Bound states of a network with five attractive vertices and four leads

The wires are AB, AC, BL, CD, CE, DF, EG, EM, FH, GI, HJ, IK, JL, JM, LN of length 1. Half-infinite leads start at F, J and M (two of them). A continuous ψ has the energy ∫ψ′² + Σαψ(vertex)², with α = −1 at A, D, F, L and N; α = 0 at E and J; α = 2 at B, C, G, H, I, K and M. Count the levels λ = −κ² below the continuum, and bound them.

Bounds on λ and κ are rounded outwards (lower ones down, upper ones up), and for the supersolution κ coth κℓ is rounded down and κ/sinh κℓ up. Percentages and factors come from the printed bounds, and are rounded up.

For given vertex values, named after the vertices, the least energy is approached with ψ linear on the wires and nearly constant on the leads:

A² + 4B² + 5C² + D² + 3E² + F² + 4G² + 4H² + 4I² + 3J² + 3K² + 2L² + 4M² − 2AB − 2AC − 2BL − 2CD − 2CE − 2DF − 2EG − 2EM − 2FH − 2GI − 2HJ − 2IK − 2JL − 2JM − 2LN
= 3(K − I/3)² + (11/3)(I − 3G/11)² + (41/11)(G − 11E/41)² + (A − B − C)² + 3(B − C/3 − L/3)² + (D − C − F)² + (112/41)(E − 41C/112 − 41M/112)² + 4(H − F/4 − J/4)² − (1/4)(F + 4C + J)² + (407/112)(M − 41C/407 − 112J/407)² + (7648/1221)(C + 549J/3824 − 407L/7648)² + (4963/1912)(J − 3641L/9926)² + (25801/19852)(L − 19852N/25801)² − (19852/25801)N².

With two negative squares, there are exactly two negative levels.

Cutting every wire at its midpoint lowers all levels, and forcing ψ = 0 at a vertex's neighbours raises the lowest. Either way, each attractive vertex is left at the centre of a star, whose κ solves one equation.

vertex | cut star | pinned star
A, D | κ[2 tanh(κ/2)] = 1, κ ≤ 1.044 | unbound: Σ1/ℓ = 2 ≥ 1
F | κ[1 + 2 tanh(κ/2)] = 1, κ ≤ 0.624 | unbound: Σ1/ℓ = 2 ≥ 1
L | κ[3 tanh(κ/2)] = 1, κ ≤ 0.84 | unbound: Σ1/ℓ = 3 ≥ 1
N | κ[tanh(κ/2)] = 1, κ ≤ 1.544 | unbound: Σ1/ℓ = 1 ≥ 1

So λ₁ ≥ −2.39. No pinned star binds, though the network does.

For given vertex values, the least energy plus κ²∫ψ² is a quadratic form. Its matrix Q has the diagonal α + κ×(leads) + Σκ coth κℓ and the off-diagonals −κ/sinh κℓ. At κ = 0.97, (κ coth κℓ, κ/sinh κℓ) is (1.295, 0.859) for ℓ = 1. Rounded down and applied to (6, 8, 2, 3, 2, 2, 1, 2, 1, 7, 1, 35, 2, 102), Q gives

A: 1.590×6 − 0.859×(8 + 2) = 0.95
B: 4.590×8 − 0.859×(6 + 35) = 1.501
C: 5.885×2 − 0.859×(6 + 3 + 2) = 2.321
D: 1.590×3 − 0.859×(2 + 2) = 1.334
E: 3.885×2 − 0.859×(2 + 1 + 2) = 3.475
F: 2.560×2 − 0.859×(3 + 2) = 0.825
G: 4.590×1 − 0.859×(2 + 1) = 2.013
H: 4.590×2 − 0.859×(2 + 7) = 1.449
I: 4.590×1 − 0.859×(1 + 1) = 2.872
J: 4.855×7 − 0.859×(2 + 35 + 2) = 0.484
K: 3.295×1 − 0.859×1 = 2.436
L: 2.885×35 − 0.859×(8 + 7 + 102) = 0.472
M: 6.530×2 − 0.859×(2 + 7) = 5.329
N: 0.295×102 − 0.859×35 = 0.025

Such a positive vector with no negative row (a supersolution) makes Q positive semidefinite, so λ₁ ≥ −0.9409. In general Q has one negative pivot for each level below −κ². Take the pivots from A to N.

At κ = 0.965 they are 1.59, 4.12, 5.36, 1.45, 3.73, 2.04, 4.39, 4.22, 4.42, 4.67, 3.13, 2.54, 6.14, 0.00065, and at 0.964 the negative one is N's −0.00035, so −0.9313 ≤ λ₁ ≤ −0.9292.
At κ = 0.351 they are 1.08, 3.19, 3.99, 0.841, 2.81, 0.263, 3.70, 0.392, 3.80, 1.01, 2.78, −1.75, 9.08, 0.041, and at 0.35 the negative ones are L's −3.6 and N's −0.038, so −0.12321 ≤ λ₂ ≤ −0.12250.

Against those upper bounds, κ² of the deepest cut stars overstates the binding energies by at most a factor of 2.6 and a factor of 8.9, and the supersolution, with κ set just above the numerical ground state's, overstates the first by at most 1.3%.